Quantum Max Cut on a graph with 7 vertices and 12 edges

On 7 qubits, hᵢⱼ = (1 − SWAPᵢⱼ)/2 projects on a singlet. Bound the top eigenvalue λ of Σ hᵢⱼ over the 12 edges 1–2, 2–3, 2–4, 2–5, 2–6, 2–7, 3–4, 4–5, 4–6, 5–6, 5–7, 6–7.

Bounds are rounded outwards (lower ones down, upper ones up). Percentages come from the printed bounds, and the share of λ that the matching achieves is rounded down.

Any state's score bounds λ from below. A maximum cut, {1,3,5,6} | {2,4,7}, misses 2–4, 2–7, 5–6, and scores 9/2 as a product state. Singlets on the matching 1–2, 4–6, 5–7 leave 1/4 on the other edges, and score 3 + 9/4 = 5.25.

From above, a star of d edges has Σh ≤ (d+1)/2, so the positive parts of 2⟨h⟩ − 1 form a fractional matching. Its dual, yᵢ + yⱼ ≥ 1 with y = 1 on {2,4} and 1/2 on {5,6,7} (0 elsewhere), gives λ ≤ (12 + 3.5)/2 = 7.75.

Squares of Hermitian operators are nonnegative, and expand by h² = h and {hᵢⱼ, hᵢₖ} = (hᵢⱼ + hᵢₖ − hⱼₖ)/2.
  (9 − 5h₁₂ − 3h₂₃ − 2(h₂₅ + h₂₆ + h₂₇))² = 81 − 42.5h₁₂ − 28.5h₂₃ − 20(h₂₅ + h₂₆ + h₂₇) − 7.5h₁₃ − 5(h₁₅ + h₁₆ + h₁₇) − 3(h₃₅ + h₃₆ + h₃₇) − 2(h₅₆ + h₅₇ + h₆₇), weight 7
  (2 − (h₂₄ + h₃₄ + h₄₅ + h₄₆))² = 4 − 1.5(h₂₄ + h₃₄ + h₄₅ + h₄₆) − 0.5(h₂₃ + h₂₅ + h₂₆ + h₃₅ + h₃₆ + h₅₆), weight 198
  (5 − 3(h₂₇ + h₅₇ + h₆₇))² = 25 − 12(h₂₇ + h₅₇ + h₆₇) − 4.5(h₂₅ + h₂₆ + h₅₆), weight 13
  (3 − 2(h₅₆ + h₅₇ + h₆₇))² = 9 − 6(h₅₆ + h₅₇ + h₆₇), weight 21
The weighted sum is ≥ 0, with constant 7×81 + 198×4 + 13×25 + 21×9 = 1873. Dropping non-edges, each coefficient of −h should reach 297:
  1–2: 7×42.5 = 297.5
  2–3: 7×28.5 + 198×0.5 = 298.5
  2–4: 198×1.5 = 297
  2–5, 2–6: 7×20 + 198×0.5 + 13×4.5 = 297.5
  2–7: 7×20 + 13×12 = 296, short by 1
  3–4: 198×1.5 = 297
  4–5, 4–6: 198×1.5 = 297
  5–6: 7×2 + 198×0.5 + 13×4.5 + 21×6 = 297.5
  5–7, 6–7: 7×2 + 13×12 + 21×6 = 296, short by 1 each
Since h ≤ 1, λ ≤ (1873 + 3)/297 < 6.3165.

Diagonalization certifies 5.95160 ≤ λ ≤ 5.95161. Measured from the lower end, the stars are 30% off and these squares 6.1%. At level k of a hierarchy, a semidefinite program finds the best sum of squares of degree-k polynomials in Paulis or swaps:
  Pauli level 1 (16 moments): λ ≤ 7.5474, 27% off
  swap level 1 (81 moments): λ ≤ 5.95161, <0.001% off
  Pauli level 2 (81 moments): λ ≤ 5.95161, <0.001% off
  swap level 2 (141 moments, 0.7 s): λ ≤ 5.95161, <0.001% off

Total spin 7/2 scores 0. For each lower total spin S, the top eigenvalue, and its bound from swap level 1 with ⟨hS²⟩ = S(S+1)⟨h⟩ imposed:
  S = 5/2, irrep [6,1], dimension 7 − 1 = 6: 3.5; bound 3.501
  S = 3/2, irrep [5,2], dimension 21 − 7 = 14: x/2 ≈ 5.241, where x³ − 26x² + 222x − 622 = 0; bound 5.241
  S = 1/2, irrep [4,3], dimension 35 − 21 = 14: x/2 ≈ 5.952, where x³ − 29x² + 275x − 851 = 0; bound 5.952
Only S = 1/2 has a bound reaching λ.

By the printed squares alone, the matching achieves 5.25/6.3165 ≥ 83.1% of λ.